¹⁰⁹I in the d5/2–g7/2 shell model with a surface delta force, spin 11/2

¹⁰⁹I is modelled as three protons and six neutrons outside an inert ¹⁰⁰Sn core, in the finite basis of the orbits 1d5/2 and 0g7/2 at ε = 0 and 0.2 MeV. They interact only through the surface delta force −4πA δ(Ω₁₂), with all radial integrals set to 1 and A = 0.2 MeV for pairs of isospin 0 and 0.15 MeV for isospin 1. Bound E, the lowest of the 9,442 levels with spin I = 11/2.

Bounds are rounded outwards (lower ones down, upper ones up). Gaps come from the printed numbers, and each set of other percentages is rounded to sum to 100%, counting any unlisted rest.

Diagonal elements of the interaction V, in MeV:
d5/2–d5/2, J = 0…5: −0.45, −0.33, −0.10, −0.18, −0.04, −0.29
d5/2–g7/2, J = 1…6: −1.03, −0.37, −0.25, −0.25, −0.11, −0.33 (T = 0) and 0, −0.03, 0, −0.08, 0, −0.21 (T = 1)
g7/2–g7/2, J = 0…7: −0.60, −0.42, −0.14, −0.20, −0.07, −0.19, −0.03, −0.33
Between J = 0 pairs in d5/2, g7/2, V ≈ [−0.45, −0.52; −0.52, −0.60].

Average over all determinants of protons (d5/2)³, neutrons (d5/2)⁶. Pair counts times means of the unrounded V, isospin 0 then 1, are 10.5·(−0.257) + 25.5·(−0.090) for d5/2–d5/2. With Σε = 0, this centroid, taken without regard to spin, is −4.99.

H is the sum over 36 pairs of V + (ε₁ + ε₂)/8, whose lowest eigenvalues, with their (J, T), are at least −1.372 (1, 0), −1.023 (0, 1), −0.357 (1, 0) and −0.349 (2, 0). So E ≥ 36·(−1.372) ≥ −49.40. By Sasaki's bound one pair state holds at most (9 − 1)/2 = 4 pairs, so filling the multiplets gives E ≥ 12·(−1.372) + 12·(−1.023) + 12·(−0.357) ≥ −33.03.

Minimizing ⟨H⟩ over two-body density matrices that obey necessary conditions gives a lower bound. Coupled to good angular momentum, the matrix has 43 entries, with ⟨I²⟩ = 143/4 (which fixes the spin only on average) and ⟨T²⟩ ≥ 15/4. D, Q and G require ⟨O†O⟩ ≥ 0 for O = aa, a†a† and a†a, and T1 and T2 require ⟨O†O + OO†⟩ ≥ 0 for a†a†a† and a†a†a, in blocks labelled by the rank and isospin of O. Where a row's optimum clearly violates a block not yet imposed, one is named. The last row gives up isospin averaging, to fix exactly Z = 3 valence protons.
conditions | blocks, largest size | E ≥ | gap | violated eigenvalue | time
D | 14, 3 | −25.08 | 748% | G(1, 0): −1.2 | 20 ms
DQ | 28, 3 | −25.08 | 748% | G(1, 0): −1.2 | 20 ms
DG | 30, 4 | −9.81 | 103% | T2(1/2, 1/2): −0.19 | 40 ms
DQG | 44, 4 | −9.81 | 103% | T2(1/2, 1/2): −0.19 | 50 ms
+T1 | 63, 17 | −9.81 | 103% | T2(1/2, 1/2): −0.19 | 0.1 s
+T2 | 84, 49 | −8.86 | 63% | – | 0.4 s
+sharp Z | 88, 97 | −8.45 | 46% | – | 5 s
From above, diagonalization (48,735 states, 4 s) gives −7.36. So −8.45 ≤ E ≤ −7.36 MeV, with the lower bound from the +sharp Z row, whose own certificate isn't printed. Gaps to that upper bound are shares of 2.37 MeV, the trial state's gain below the centroid.

In the trial state, the DQG certificate's squares make up its gap of 2.45 MeV (G 85%, D 15%). Of its 16 G blocks, these matter most. Listed, from unrounded values, are the lowest eigenvalue at the DQ optimum, the MeV lost if the block is dropped, its squares' value in the trial state, and the main transitions in its leading square.
block | eigenvalue | loss | value | transitions
(1, 0) | −1.23 | 3.9 | 0.16 | 43% g7/2→d5/2, 26% d5/2→g7/2, 16% d5/2→d5/2
(5, 0) | −0.89 | 2.5 | 0.47 | 38% g7/2→d5/2, 27% g7/2→g7/2, 23% d5/2→g7/2
(3, 0) | −0.75 | 1.8 | 0.20 | 45% g7/2→g7/2, 30% d5/2→d5/2, 16% g7/2→d5/2
(1, 1) | −0.52 | 0.94 | 0.86 | 37% g7/2→d5/2, 29% d5/2→g7/2, 24% g7/2→g7/2
(2, 1) | −0.30 | 0.18 | 0.19 | 51% g7/2→g7/2, 35% d5/2→d5/2, 12% g7/2→d5/2
(4, 1) | −0.26 | 0.060 | 0.05 | 40% g7/2→g7/2, 24% g7/2→d5/2, 20% d5/2→d5/2
(6, 1) | −0.28 | 0.033 | 0.15 | 55% g7/2→d5/2, 31% d5/2→g7/2, 14% g7/2→g7/2

The orbits' occupations (uncertified), and the number of pairs in the fullest J = 0 isotriplet:
optimum | d5/2 | g7/2 | pairs
DQ | 4.37 | 4.63 | 6.62
DQG | 4.17 | 4.83 | 0.67
+T1 | 4.17 | 4.83 | 0.67
+T2 | 4.87 | 4.13 | 1.64
diagonalization | 5.22 | 3.78 | 0.99

With ⟨H⟩ ≤ −7.36 added, the last rung proves that the lowest state has, on average, 1.85 to 7.43 nucleons in d5/2 and 1.57 to 7.15 in g7/2. So d5/2 holds at least 1.57 fewer than the 9 of simple filling.